Heat-bath dynamics of a binary source with two bits of memory

A doubly infinite stationary sequence of bits continues with a 1 after 00, 01, 10 and 11 with probabilities 1/3, 1/4, 2/3 and 3/4. At rate 1 each site is redrawn given all the others. Bound the generator's gap Δ in equilibrium.

All bounds are rounded outwards (lower ones down, upper ones up), and net rates are rounded down. The percentage width comes from the printed bounds, as does the percentage after “at least”, which is rounded down.

Minus the generator is H = Σhᵢ, with projectors hᵢ = 1 − (conditional average over site i). In each context, with a dot for that site, the odds of 0:1 are
32:9 in 00·00
8:9 in 00·01 00·11 01·11 10·00 11·00 11·10
8:1 in 00·10 01·00 01·10
2:1 in 01·01 10·10
2:9 in 10·01 10·11 11·01
8:81 in 11·11

Path coupling gives Δ ≥ κ if a one-site difference between two copies always heals faster, by κ, than it spreads. It spreads to a neighbour at the difference of that neighbour's two flip rates. The worst contexts, one for each net rate:
context | healing rate | spreading rates at offsets −2,−1,1,2 | net
1001·1101 | 1 | 16/33, 0, 10/51, 16/33 | −31/187
0111·1101 | 1 | 64/153, 90/979, 10/51, 16/33 | −0.192
0011·1100 | 1 | 64/153, 10/51, 10/51, 64/153 | −35/153
0011·1101 | 1 | 64/153, 10/51, 10/51, 16/33 | −0.296
1011·1101 | 1 | 16/33, 10/51, 10/51, 16/33 | −203/561
So it fails.

H² is H plus anticommutators, and only nearby ones can be negative. They obey {hᵢ,hⱼ} ≥ −c(hᵢ + hⱼ), with c the largest canonical correlation below 1 between the two sites, given the rest. The leading cases at each distance, one for each nonzero value:
context | joint weights | c²
00··00 | [[256,72], [72,9]] | 2880²/(328·81·328·81) = 1600/136161
00··01 | [[64,72], [18,9]] | 720²/(136·27·82·81) = 400/18819
01··10 | [[16,8], [8,9]] | 80²/(24·17·24·17) = 100/2601
01··11 | [[16,72], [8,81]] | 720²/(88·89·24·153) = 300/16643
11··11 | [[16,72], [72,729]] | 6480²/(88·801·88·801) = 8100/958441
00·0·00 | [[256,72], [72,81]] | 15552²/(328·153·328·153) = 46656/485809
00·1·00 | [[64,8], [8,9]] | 512²/(72·17·72·17) = 4096/23409
00·1·01 | [[16,8], [2,9]] | 128²/(24·11·18·17) = 1024/5049
00·1·11 | [[64,72], [8,81]] | 4608²/(136·89·72·153) = 4096/25721
10·1·01 | [[4,2], [2,9]] | 32²/(6·11·6·11) = 256/1089
10·1·11 | [[16,18], [8,81]] | 1152²/(34·89·24·99) = 3072/16643
11·1·11 | [[64,72], [72,729]] | 41472²/(136·801·136·801) = 331776/2289169
So c ≤ 10/51 and 16/33 at distances 1 and 2: H² ≥ (1 − 2Σc)H has coefficient −0.362 and fails.

The transfer matrix on 00, 01, 10, 11 is [[8,4,0,0], [0,0,9,3], [4,8,0,0], [0,0,3,9]]/12. From (3x − 2)(x − 1)(4x² + x − 1) = 0 its top eigenvalue is 1, with eigenvector (1, 1, 1, 1). So P(000) = 1/6, P(001) = 1/12, P(010) = 3/16, P(011) = 1/16, P(100) = 1/12, P(101) = 1/6, P(110) = 1/16, P(111) = 3/16.

Upper bounds. A test function Σₓe^(ikx)uₓ gives Δ ≤ f/S, its Dirichlet form over its variance, per site. Below, [w] is 1 where the string w occurs and 0 elsewhere. For u = [0] at k = 0, f sums probability × rate × |change|² over one direction of each move that contributes: 00(1→0)00 1/48 × 32/41 × 1; 00(1→0)01 1/24 × 8/17 × 1; 00(1→0)10 1/192 × 8/9 × 1; 00(1→0)11 1/64 × 8/17 × 1; 10(1→0)00 1/24 × 8/17 × 1; 10(1→0)01 1/12 × 2/11 × 1; 10(1→0)10 1/96 × 2/3 × 1; 10(1→0)11 1/32 × 2/11 × 1; 01(1→0)00 1/192 × 8/9 × 1; 01(1→0)01 1/96 × 2/3 × 1; 01(1→0)10 3/256 × 8/9 × 1; 01(1→0)11 9/256 × 8/17 × 1; 11(1→0)00 1/64 × 8/17 × 1; 11(1→0)01 1/32 × 2/11 × 1; 11(1→0)10 9/256 × 8/17 × 1; 11(1→0)11 27/256 × 8/89 × 1. S is the Fourier sum of the covariances at all distances. The best few distinct bounds from each length of string, with k the best multiple of π/2 or π/3 for each u:
u | mean | covariance at distance 0, 1, … | k | S | f | Δ ≤
[0] | 1/2 | 1/4, 0, 5/48 | 0 | 5/8 | 0.173 | 0.277
[01] | 1/4 | 3/16, −1/16, 1/16 | π | 5/8 | 0.222 | 0.356
[11] | 1/4 | 3/16, 1/8, 5/64 | 0 | 29/32 | 0.2612 | 0.289
[010] | 3/16 | 39/256, −9/256, 15/256 | π | 309/640 | 0.16853 | 0.350
[111] | 3/16 | 39/256, 27/256, 9/128 | 0 | 393/512 | 0.2542 | 0.332
[1111] | 9/64 | 495/4096, 351/4096, 243/4096, 81/2048 | 0 | 5229/8192 | 0.247 | 0.387
Optimizing u on 3, 4, 5, 7, 9 sites (4, 8, 16, 64, 256 parameters, 0.5 s) gives Δ ≤ 0.254, 0.253, 0.252, 0.252, 0.252 at k = 0.

Lower bounds. Let εₘ be the least nonzero level of m consecutive terms with the worst fixed boundary. Terms more than 2 apart commute, so their products are ≥ 0, and ‖h‖ ≤ 1. Squaring the block and adding its translates, as Knabe did, then gives Δ ≥ (mεₘ − 2²)/(m − 2), which no length below makes positive. A semidefinite program also finds a γ for which H² − γH splits into positive m-term pieces and positive distant products, so Δ ≥ γ.
m | largest matrix | εₘ ≥ | that boundary | unknowns in the program | γ | seconds
3 | 8 | 0.5976 | 01…10 | 96 | 0.207 | 0.1
4 | 16 | 0.5407 | 01…11 | 448 | 0.223 | 0.2
5 | 32 | 0.4395 | 11…11 | 1920 | 0.232 | 2
6 | 64 | 0.4018 | 11…11 | 7936 | 0.240 | 88
7 | 128 | 0.3593 | 11…11 | – | not run | 0.2
8 | 256 | 0.3391 | 11…11 | – | not run | 0.8

So 0.240 ≤ Δ ≤ 0.252, a width of 4.8% of the upper bound. The level ε₈ exceeds Δ by at least 34%.